Charge transfer with five strictly correlated electrons on 11 sites of a triangular lattice

A finite lattice model has five electrons, at most one per site. Along two unit vectors at 60°, the sites are A (0,0), B (0,1), C (6,0), D (4,1), E (5,1), F (6,1), G (3,2), H (4,2), J (5,2), K (6,2), L (2,3):

  A           C
   B       D E F
          G H J K
         L

The softened Coulomb pair energy 120/(r + 1) is rounded to w = 60, 44, 40, 33, 30, 27, 26, 24, 22, 21, 20, 19, 18, 17, 17, 16, 15 at squared distances r² = 1, 3, 4, 7, 9, 12, 13, 16, 19, 21, 25, 28, 31, 36, 39, 43, 52. For 0 ≤ x ≤ 0.9 the mean occupations are ρ = A 0.4, B x, C 0.9 − x, D 0.3, E 0.8, F 0.1 + x, G 0.3, H 0.4, J 0.9 − x, K 0.4, L 0.5. A plan is a mixture of configurations (lists of occupied sites) with these means, and V(x) is the least mean repulsion of any plan.

The pair energies are
   B  C  D  E  F  G  H  J  K  L
A 60 17 21 18 16 22 19 17 15 22
B    18 24 20 17 26 21 18 16 27
C       44 60 60 33 40 44 40 26
D          60 40 60 60 44 33 40
E             60 44 60 60 44 33
F                33 44 60 60 27
G                   60 40 30 60
H                      60 40 44
J                         60 33
K                            26

Lower bounds. For a potential u on the sites, let c be the least of repulsion minus summed u over the 462 configurations. Averaging over a plan gives V(x) ≥ c + Σ u_i ρ_i(x), a line of slope u_B + u_F − u_C − u_J. Each u below is optimal at the stated x, and a configuration that attains c is in brackets.
1. At x = 0, u = (0, 6, 109, 116, 152, 124, 94, 134, 147, 100, 65) has c = 355 − 502 = −147 (ACEGJ) and Σuρ = 553.5 − 126x, so V ≥ 406.5 − 126x.
2. At x = 0.9, u = (0, 10, 40, 52, 71, 59, 39, 58, 54, 34, 18) has c = 316 − 179 = 137 (ABEFG) and Σuρ = 220.4 − 25x, so V ≥ 357.4 − 25x.
3. Lines 1 and 2 cross at x ≈ 0.49, where u = (0, 8, 94, 108, 133, 109, 87, 115, 117, 85, 62) has c = 355 − 431 = −76 (ACEGJ) and Σuρ = 476.7 − 94x, so V ≥ 400.7 − 94x.
4. Lines 1 and 3 cross at x ≈ 0.18, where u = (0, 7, 97, 112, 140, 112, 86, 125, 130, 88, 61) has c = 366 − 464 = −98 (ACDHJ) and Σuρ = 502.6 − 108x, so V ≥ 404.6 − 108x.
5. Lines 2 and 3 cross at x ≈ 0.63, where u = (0, 10, 49, 63, 88, 68, 41, 69, 71, 43, 18) has c = 335 − 235 = 100 (ABEFH) and Σuρ = 270.2 − 42x, so V ≥ 370.2 − 42x.
6. Lines 1 and 4 cross at x ≈ 0.11, where u = (0, 6, 98, 112, 141, 113, 86, 126, 132, 89, 61) has c = 366 − 468 = −102 (ACDHJ) and Σuρ = 507 − 111x, so V ≥ 405 − 111x.
7. Lines 3 and 4 cross at x ≈ 0.28, where u = (0, 8, 94, 112, 137, 109, 87, 122, 124, 85, 62) has c = 355 − 442 = −87 (ACEGJ) and Σuρ = 490.2 − 101x, so V ≥ 403.2 − 101x.
8. Lines 3 and 5 cross at x ≈ 0.59, where u = (0, 10, 92, 106, 131, 111, 84, 112, 114, 86, 61) has c = 337 − 409 = −72 (ADEFL) and Σuρ = 468 − 85x, so V ≥ 396 − 85x.
9. Lines 2 and 5 cross at x ≈ 0.75, where u = (0, 10, 45, 57, 76, 64, 39, 63, 59, 39, 18) has c = 335 − 213 = 122 (ABEFH) and Σuρ = 239.4 − 30x, so V ≥ 361.4 − 30x.
10. Lines 3 and 7 cross at x ≈ 0.36, where u = (0, 8, 94, 112, 137, 109, 87, 119, 121, 85, 62) has c = 355 − 439 = −84 (ACEGJ) and Σuρ = 486.3 − 98x, so V ≥ 402.3 − 98x.
11. Lines 3 and 8 cross at x ≈ 0.52, where u = (0, 10, 94, 108, 133, 111, 86, 114, 116, 86, 63) has c = 337 − 415 = −78 (ADEFL) and Σuρ = 476.2 − 89x, so V ≥ 398.2 − 89x.
12. Lines 5 and 9 cross at x ≈ 0.73, where u = (0, 10, 49, 61, 84, 68, 39, 67, 67, 43, 18) has c = 335 − 229 = 106 (ABEFH) and Σuρ = 261.4 − 38x, so V ≥ 367.4 − 38x.

Upper bounds. At both ends, and wherever the highest line changes, a plan attains it:
x = 0: 0.2 ACEGJ + 0.2 ACEHJ + 0.2 CDJKL + 0.1 CEGJK + 0.1 CEHJL + 0.1 CEHKL + 0.1 DEFJL costs 0.2·355 + 0.2·395 + 0.2·390 + 0.1·455 + 0.1·460 + 0.1·413 + 0.1·457 = 406.5.
Lines 1 and 6, x = 1.5/15 = 0.1: 0.2 ACEGJ + 0.2 CDJKL + 0.2 CEHKL + 0.1 ACEHJ + 0.1 AEFGJ + 0.1 BCEHJ + 0.1 DEFJL costs 0.2·355 + 0.2·390 + 0.2·413 + 0.1·395 + 0.1·370 + 0.1·401 + 0.1·457 = 393.9.
Lines 6 and 4, x = 0.4/3 = 2/15: 7/30 CEHKL + 0.2 ACEGJ + 1/6 CDJKL + 2/15 BCEHJ + 0.1 AEFGJ + 1/15 DEFJL + 1/30 ACEJL + 1/30 ADEFJ + 1/30 ADFHJ costs (7/30)·413 + 0.2·355 + (1/6)·390 + (2/15)·401 + 0.1·370 + (1/15)·457 + (1/30)·330 + (1/30)·396 + (1/30)·381 = 390.2.
Lines 4 and 7, x = 1.4/7 = 0.2: 0.2 ACEGJ + 0.2 CEHKL + 0.1 ACEJL + 0.1 AEFGJ + 0.1 BCEHK + 0.1 BDFHJ + 0.1 CDJKL + 0.1 DEFJL costs 0.2·355 + 0.2·413 + 0.1·330 + 0.1·370 + 0.1·359 + 0.1·388 + 0.1·390 + 0.1·457 = 383.
Lines 7 and 10, x = 0.9/3 = 0.3: 0.2 ACEGJ + 0.2 ADFJL + 0.2 BCEHK + 0.2 CEHKL + 0.1 BEFGJ + 0.1 DEFJL costs 0.2·355 + 0.2·320 + 0.2·359 + 0.2·413 + 0.1·378 + 0.1·457 = 372.9.
Lines 10 and 3, x = 1.6/4 = 0.4: 0.2 ADFJL + 0.2 BCEHK + 0.2 BEFGJ + 0.1 ACEGJ + 0.1 AEFHL + 0.1 CDEKL + 0.1 CEHKL costs 0.2·320 + 0.2·359 + 0.2·378 + 0.1·355 + 0.1·343 + 0.1·406 + 0.1·413 = 363.1.
Lines 3 and 11, x = 2.5/5 = 0.5: 0.2 ADFJL + 0.2 AEFHL + 0.2 BCEHK + 0.2 BEFGJ + 0.1 BCEGK + 0.1 CDEKL costs 0.2·320 + 0.2·343 + 0.2·359 + 0.2·378 + 0.1·331 + 0.1·406 = 353.7.
Lines 11 and 8, x = 2.2/4 = 0.55: 0.2 ADFJL + 0.2 BCEHK + 0.15 AEFHL + 0.15 BCEGK + 0.15 BEFGJ + 0.05 ADEFL + 0.05 BEFHL + 0.05 DEFKL costs 0.2·320 + 0.2·359 + 0.15·343 + 0.15·331 + 0.15·378 + 0.05·337 + 0.05·353 + 0.05·423 = 349.25.
Lines 8 and 5, x = 25.8/43 = 0.6: 0.2 ADFJL + 0.2 BCEHK + 0.1 ADEFL + 0.1 AEFHL + 0.1 BCEGK + 0.1 BEFGJ + 0.1 BEFGK + 0.1 BEFHL costs 0.2·320 + 0.2·359 + 0.1·337 + 0.1·343 + 0.1·331 + 0.1·378 + 0.1·350 + 0.1·353 = 345.
Lines 5 and 12, x = 2.8/4 = 0.7: 0.2 ADFJL + 0.2 BEFGK + 0.2 BEFHL + 0.1 ABEFH + 0.1 ADEFL + 0.1 BCEGK + 0.1 BCEHK costs 0.2·320 + 0.2·350 + 0.2·353 + 0.1·335 + 0.1·337 + 0.1·331 + 0.1·359 = 340.8.
Lines 12 and 9, x = 6/8 = 0.75: 0.2 BEFGK + 0.2 BEFHL + 0.15 ABEFH + 0.15 ADFJL + 0.1 ADEFL + 0.1 BCEGK + 0.05 BCEKL + 0.05 BDFHK costs 0.2·350 + 0.2·353 + 0.15·335 + 0.15·320 + 0.1·337 + 0.1·331 + 0.05·310 + 0.05·355 = 338.9.
Lines 9 and 2, x = 4/5 = 0.8: 0.2 ABEFH + 0.2 BEFGK + 0.2 BEFHL + 0.1 ADEFL + 0.1 ADFJL + 0.1 BCEGK + 0.1 BDFKL costs 0.2·335 + 0.2·350 + 0.2·353 + 0.1·337 + 0.1·320 + 0.1·331 + 0.1·310 = 337.4.
x = 0.9: 0.2 ABEFH + 0.2 BDFKL + 0.2 BEFGK + 0.2 BEFHL + 0.1 ABEFG + 0.1 ADEFL costs 0.2·335 + 0.2·310 + 0.2·350 + 0.2·353 + 0.1·316 + 0.1·337 = 334.9.
Mixing neighbouring plans attains it in between, so V is exact throughout. Its greatest sag below its end-to-end chord is 13.77, and relative to that the largest gap was 71% with 2 lines, 15% with 3 or 4, 4.2% with 5 to 7, 1.7% with 8, 1.2% with 9 and 0.97% with 10 or 11.

At a kink two potentials are optimal, so their difference stops a combination of counts n from fluctuating:
x | slope | in every optimal plan
0.1 | −126 → −111 | 11n(AB) + 7n(DL) + 3n(GH) − 4n(J) = 10, and also n(ABL) = 1
2/15 | −111 → −108 | 2n(B) + n(ADGL) − n(J) = 1
0.2 | −108 → −101 | 4n(BGL) + 3n(AD) − 3n(J) = 4, and also n(BGL) = 1
0.3 | −101 → −98 | n(HJ) = 1
0.4 | −98 → −94 | n(DEHJ) = 2
0.5 | −94 → −89 | 2n(BF) + n(KL) − n(GHJ) = 2, and also n(BL) = 1
0.55 | −89 → −85 | n(ABFK) = 2
0.6 | −85 → −42 | n(AB) = 1
0.7 | −42 → −38 | 2n(EJ) + n(DGH) = 3
0.75 | −38 → −30 | n(ABGL) − n(EJ) = 1
0.8 | −30 → −25 | n(ABGL) = 2
For any bias b between −85 and −42, V(x) − bx is least at x = 0.6.